Weighted clusters for the SU(3) Heisenberg model on a partly bond-decorated maple-leaf lattice, J = (0.3, 1, 0.4)

SU(3) spins, each with three colours, sit on the infinite maple-leaf lattice with an extra site on each bond of one kind. Its 2D cell has nine sites (A1 to A6, B1 to B3), and B2(−1,0) is B2 shifted by (−1,0) cells. Each cell's 18 bonds form three symmetry classes:
class 1, J₁ = 0.3: A1–A2, A1–A5, A2–A5, A3–A4, A3–A6, A4–A6 (original bonds, making triangles)
class 2, J₂ = 1: A1–B3, A2–B2, A3–B1, A4–B2(−1,0), A5–B1, A6–B3(0,1) (making three-site paths)
class 3, J₃ = 0.4: A1–A3(0,−1), A1–A4(1,0), A2–A3, A2–A6(1,0), A4–A5, A5–A6(0,−1) (original bonds, making hexagons)
H = Σ J Pᵢⱼ counts each bond once. Pᵢⱼ swaps two sites' colours. Bound the ground-state energy per site, e.

Bounds are rounded outwards (lower ones down, upper ones up). Unless stated otherwise, gaps and percentages come from the printed numbers.

Let p₁, p₂, p₃ be the means of ⟨P⟩ over each class. Then e = 0.2 p₁ + (2/3)p₂ + (4/15)p₃. The contents of Young diagrams with at most three rows show p₂ ≥ −1 on a bond, p₂ + 2p₃ ≥ −2 on a three-arm star (A1, B3, A3(0,−1), A4(1,0)) and p₁ + 2p₂ + p₃ ≥ −2 on a square (A1, B2, A2, A4(1,0)). Multiplying by 7/30, 1/30 and 0.2 and summing gives e ≥ −0.7000.

Any state bounds e from above. These repeat a unit along the given cell vectors, perhaps with commuting or disjoint gates on top, so that interval arithmetic can evaluate them on the infinite lattice.
optimized unit | repeated by | e ≤
nine unentangled spins | (1,0) (0,1) | 10⁻⁶
one 9-site cluster | (1,0) (0,1) | −0.5227
two 9-site clusters joined by six 3-site gates | (1,2) (1,0) | −0.5328

For Anderson's cluster bound, spread one cell's total couplings, 1.8 for p₁, 6 for p₂ and 2.4 for p₃, over the matching terms in a cluster, to make an operator W. Averaged over its symmetry copies, ⟨W⟩ = 9e in the ground state, so e ≥ λ/9 for its lowest eigenvalue λ. The weights can be tuned, and other terms added with weights that cancel over equivalent places, since neither changes that average. These are five of 38 clusters tried with tuned weights, each the best trade-off of bound and simplicity in its size range, except IV, picked as a weaker contrast:
I, A1 with four of its five neighbours and one further site: A1, B3, A4(1,0), A3(0,−1), A5, A6(0,−1)
II, A1 with its five neighbours and two further sites: A1, A2, A5, B3, A4(1,0), A3(0,−1), A6(0,−1), B2
III, A1 with its five neighbours and three further sites: A1, A2, A5, B3, A4(1,0), A3(0,−1), A6(0,−1), B2, B1(0,−1)
IV, a class-1 triangle with six of its nine neighbours: A1, A2, A5, B1, B2, B3, A3, A4(1,0), A6(0,−1)
V, B1 with its two neighbours and eight further sites: B1, A3, A5, A2, A4, A1, A6, A1(0,1), A6(0,−1), B3, B3(0,1)

The table has certified lower bounds on e, with the number of free weights in brackets. The gap is from a row's best bound to the best trial state's energy, relative to 0.9106, that state's depth below the infinite-temperature energy 17/45.
cluster | sites | bonds by class | equal weights | tuned weights | added pair terms | added three-site terms | gap | seconds
I | 6 | 2+2+3 | −0.6211 | −0.5689 (4) | −0.5681 (5) | −0.5681 (9) | 3.9% | 0.3
II | 8 | 4+4+3 | −0.6261 | −0.5543 (8) | −0.5530 (13) | −0.5509 (26) | 2.0% | 1
III | 9 | 4+5+3 | −0.6568 | −0.5513 (9) | −0.5473 (17) | −0.5438 (36) | 1.2% | 3
IV | 9 | 3+6+3 | −0.5942 | −0.5822 (1) | none free | none free | 5.4% | 0.5
V | 11 | 6+6+4 | −0.6228 | −0.5479 (5) | −0.5459 (9) | not run | 1.4% | 8
On III, tuned weights close 85% of the gap from −0.6568, added pair terms 3.2% and added three-site terms 2.8%. The 8 sites of II beat the 9 of IV by 0.0313.

Number the sites of III from 1 to 9. Each row's terms share its weight evenly.
for | terms | equal weight | mean in a ground state of that W | tuned weight
p₁ | 1–2 | 0.45 | 0.363 | 0.34
p₁ | 1–3 | 0.45 | 0.154 | 0.77
p₁ | 2–3 | 0.45 | −0.159 | 0.05
p₁ | 6–7 | 0.45 | −0.139 | 0.64
p₂ | 1–4 | 1.2 | −0.448 | 2.8
p₂ | 2–8 | 1.2 | −0.946 | 0.19
p₂ | 4–7 | 1.2 | −0.637 | 2.28
p₂ | 5–8 | 1.2 | −0.863 | 0.55
p₂ | 6–9 | 1.2 | −0.996 | 0.18
p₃ | 1–5 | 0.8 | −0.159 | 0.71
p₃ | 1–6 | 0.8 | −0.654 | 1.03
p₃ | 3–7 | 0.8 | −0.864 | 0.66
Equal weights let p₂ be −0.996 on 6–9 but −0.448 on the equivalent 1–4. Tuning gives these two terms the weights 0.18 and 2.8, and both means become −0.826 in a mixture of the tuned W's lowest states. For the Young diagrams [4,3,2], [3,3,3], [4,4,1], [5,3,1], [5,2,2], W's lowest levels are −4.9623, −4.9598, −4.9259, −4.7783, −4.7423, and no other sector goes below the least of them. With these rounded weights, interval Cholesky factorization proves W ≥ −4.9623, so e ≥ −0.5514. The table's −0.5513 comes from a separate certificate, with the weights tuned to seven decimals.

That optimum still tells apart operators that the lattice makes equivalent. Added terms equalize the sets (a), (b) and (c) in turn, each the best of up to four tried, using five of the eight further free weights.
set | added terms | mean just before its turn | weight
(a) | P on 1–9 | 0.390 | 0.233
(a) | P on 4–5 | 0.189 | −0.233
(b) | P on 1–8 | 0.528 | 0.22
(b) | P on 3–4 | 0.324 | −0.189
(b) | P on 4–6 | 0.511 | −0.031
(c) | P on 2–4 | 0.194 | −0.148
(c) | P on 3–8 | 0.365 | 0.012
(c) | P on 7–9 | 0.382 | 0.136
The twelve earlier weights are now 0.428, 0.628, 0.027, 0.717, 3.03, 0.235, 2.218, 0.415, 0.102, 0.745, 1.015, 0.64. With this rounding, W ≥ −4.9272, so e ≥ −0.5475, a gain of 0.0039. With unrounded weights, the three steps bring 32%, 27% and 41% of the gain. The table's −0.5473 comes from a separate certificate, with all 17 free weights tuned to seven decimals.

The best lower bound is the table's entry for III with added three-site terms, whose certificate isn't printed. So −0.5438 ≤ e ≤ −0.5328, which is 0.5328 to 0.5438 below the unentangled state's 0. Diagonalizing 9 sites with periods (1,0) (0,1) gives an uncertified −0.5247, which the upper bound rules out for the infinite lattice.
uncertified mean | optimum of cluster III | best trial state | difference × coefficient in e
p₁ | 0.2708 | 0.3233 | 0.0105
p₂ | −0.8862 | −0.9618 | −0.0504
p₃ | −0.0266 | 0.1638 | 0.0508
The last column adds up to 0.0109, which differs from cluster III's gap of 0.0110 owing to rounding.

Retuning cluster III, without added terms, at other values of J₁ gives these bounds, beside its uncertified means:
J₁ | e ≥ | p₁ | p₂ | p₃
−0.3 | −0.7943 | 0.75 | −0.86 | −0.27
−0.1 | −0.6986 | 0.69 | −0.88 | −0.26
0.1 | −0.6125 | 0.59 | −0.88 | −0.24
0.5 | −0.5776 | −0.41 | −0.60 | −0.16
0.7 | −0.6384 | −0.49 | −0.58 | −0.08
1.1 | −0.7863 | −0.60 | −0.53 | 0.005
Used as a trial state at another J₁, the original ground state has energy e + ((2/3)p₁)(J₁ − 0.3), which can't be below that row's bound. Since e ≤ −0.5328, J₁ = 0.5 gives p₁ ≥ (−0.5776 + 0.5328)/(2/15) ≥ −0.336 and J₁ = 0.1 gives p₁ ≤ (−0.6125 + 0.5328)/(−2/15) ≤ 0.598.